Weighted clusters for the spin-1 bilinear-biquadratic model on the bilayer kagome lattice, J = (−1, −0.4), b = 1.5

Spins 1 sit on the infinite bilayer kagome lattice. Its 2D cell has six sites (A1 to A6), and A2(0,1) is A2 shifted by (0,1) cells. Each cell's 15 bonds form two symmetry classes:
class 1, J₁ = −1: A1–A2, A1–A2(0,1), A1–A3, A1–A3(−1,1), A2–A3, A2–A3(−1,0), A4–A5, A4–A5(−1,1), A4–A6, A4–A6(0,1), A5–A6, A5–A6(1,0) (in a layer, making separate nets)
class 2, J₂ = −0.4: A1–A4, A2–A6, A3–A5 (rungs, making dimers)
H = Σ J [Sᵢ·Sⱼ + b (Sᵢ·Sⱼ)²] counts each bond once, with b = 1.5 and ħ = 1. Bound the ground-state energy per site, e.

Bounds are rounded outwards (lower ones down, upper ones up), and a tiny safety margin can shift even round values. Gaps and percentages come from the printed numbers.

Let c₁, c₂ be the means of ⟨S·S⟩ over each class and q₁, q₂ those of ⟨(S·S)²⟩ over each class. Then e = −2c₁ − 0.2 c₂ − 3q₁ − 0.3 q₂. One bond has S·S = −2, −1, 1 at total spin 0, 1, 2, with levels −4, −0.5, −2.5 in class 1; −1.6, −0.2, −1 in class 2. Term by term, e ≥ −2 × 4 − (1/2) × 1.6 = −8.8000.

Any state bounds e from above. These repeat a unit along the given cell vectors, perhaps with commuting or disjoint gates on top, so that interval arithmetic can evaluate them on the infinite lattice.
optimized unit | repeated by | e ≤
six unentangled spins | (1,0) (0,1) | −6.6 + 10⁻⁶
two 9-site clusters | (1,1) (1,−2) | −6.6840
two 9-site and one 6-site cluster joined by seven 3-site gates | (2,0) (0,2) | −6.7291

For Anderson's cluster bound, spread one cell's total couplings, −12 for c₁, −1.2 for c₂, −18 for q₁ and −1.8 for q₂, over the matching terms in a cluster, to make an operator W. Averaged over its symmetry copies, ⟨W⟩ = 6e in the ground state, so e ≥ λ/6 for its lowest eigenvalue λ. The weights can be tuned, and other terms added with weights that cancel over equivalent places, since neither changes that average. These are six of 29 clusters tried with tuned weights, each the best trade-off of bound and simplicity in its size range, except III, picked as a weaker contrast:
I, a class-1 triangle with one of its nine neighbours: A1, A2, A3, A6
II, A1 with four of its five neighbours: A1, A2, A3, A2(0,1), A4
III, a class-1 triangle with three of its nine neighbours: A1, A2, A3, A4, A5, A6
IV, A1 with its five neighbours and one further site: A1, A2, A3, A2(0,1), A3(−1,1), A4, A5(−1,1)
V, a class-1 bond with five of its seven neighbours and one further site: A1, A2, A3, A5, A3(−1,0), A3(−1,1), A1(0,−1), A2(0,1)
VI, a class-2 bond with its eight neighbours: A1, A4, A2, A3, A5, A6, A2(0,1), A6(0,1), A3(−1,1), A5(−1,1)

The table has certified lower bounds on e, with the number of free weights in brackets. The gap is from a row's best bound to the best trial state's energy, relative to 2.3291, that state's depth below the infinite-temperature energy −4.4.
cluster | sites | bonds by class | equal weights | tuned weights | added pair terms | added four-site terms | gap | seconds
I | 4 | 3+1 | −7.3407 | −7.3334 (2) | none free | none free | 26% | <0.1
II | 5 | 4+1 | −7.2014 | −7.1445 (6) | −7.1407 (10) | −7.1407 (13) | 18% | 0.2
III | 6 | 6+3 | −7.2445 | none free | none free | none free | 22% | 0.1
IV | 7 | 7+2 | −7.1749 | −6.9965 (14) | −6.9790 (28) | −6.9790 (64) | 11% | 8
V | 8 | 9+1 | −7.1033 | −6.9810 (8) | −6.9714 (12) | −6.9698 (21) | 10% | 3
VI | 10 | 12+5 | −7.0490 | −6.9579 (4) | −6.9575 (6) | not run | 9.8% | 8
On VI, tuned weights close 28% of the gap from −7.0490 and added pair terms 0.13%. The 5 sites of II beat the 6 of III by 0.1038.

Number the sites of V from 1 to 8. Each row's terms share its weight evenly.
for | terms | equal weight | mean in a ground state of that W | tuned weight
c₁ | 1–2 | −4/3 | −0.382 | −5
c₁ | 1–3, 2–3 | −8/3 | −0.333 | −5.6
c₁ | 1–6, 2–5 | −8/3 | −0.401 | −1.4
c₁ | 1–8, 2–7 | −8/3 | −0.401 | −1.5
c₁ | 5–7, 6–8 | −8/3 | −1.025 | 1.5
c₂ | 3–4 | −1.2 | −0.928 | −1.2
q₁ | 1–2 | −2 | 2.322 | −6.1
q₁ | 1–3, 2–3 | −4 | 2.265 | −7.3
q₁ | 1–6, 2–5 | −4 | 2.367 | −3
q₁ | 1–8, 2–7 | −4 | 2.367 | −3
q₁ | 5–7, 6–8 | −4 | 3.025 | 1.4
q₂ | 3–4 | −1.8 | 2.924 | −1.8
Equal weights let q₁ be 2.265 on 1–3 but 3.025 on the equivalent 5–7. Tuning gives these two terms the weights −3.7 and 0.70, and both means become 2.372 in a mixture of the tuned W's lowest states. For total Sᶻ = 0, 1, 2, 3, 4, W's lowest levels are −41.8880, −41.7593, −41.6496, −40.9682, −40.4683, and no other sector goes below the least of them. With these rounded weights, interval Cholesky factorization proves W ≥ −41.8880, so e ≥ −6.9814. The table's −6.9810 comes from a separate certificate, with the weights tuned to seven decimals.

The best lower bound is the table's entry for VI with added pair terms, whose certificate isn't printed. So −6.9575 ≤ e ≤ −6.7291, which is 0.1291 to 0.3575 below the unentangled state's −6.6.
uncertified mean | optimum of cluster VI | best trial state | difference × coefficient in e
c₁ | −0.3926 | −0.2352 | −0.3148
c₂ | −0.1180 | −0.0170 | −0.0202
q₁ | 2.3909 | 2.2056 | 0.5559
q₂ | 1.9784 | 1.9543 | 0.0072
The last column adds up to 0.2281, which differs from cluster VI's gap of 0.2284 owing to rounding.

Retuning cluster V, without added terms, at other values of b gives these bounds, beside its uncertified means:
b | e ≥ | c₁ | c₂ | q₁ | q₂
0 | −2.2001 | 1.00 | 1.00 | 1.00 | 1.00
0.5 | −3.3001 | 1.00 | 1.00 | 1.00 | 1.00
1 | −4.4001 | 0.21 | 0.21 | 1.79 | 1.79
2 | −9.6250 | −0.44 | −0.66 | 2.40 | 2.63
2.5 | −12.2910 | −0.46 | −0.73 | 2.40 | 2.69
3.5 | −17.6475 | −0.48 | −0.80 | 2.41 | 2.75
Used as a trial state at another b, the original ground state has energy e + (−2q₁ − 0.2 q₂)(b − 1.5), which can't be below that row's bound. Since e ≤ −6.7291, b = 3.5 gives 2q₁ + 0.2 q₂ ≤ (−17.6475 + 6.7291)/(−2) ≤ 5.460 and b = 1 gives 2q₁ + 0.2 q₂ ≥ (−4.4001 + 6.7291)/0.5 ≥ 4.658.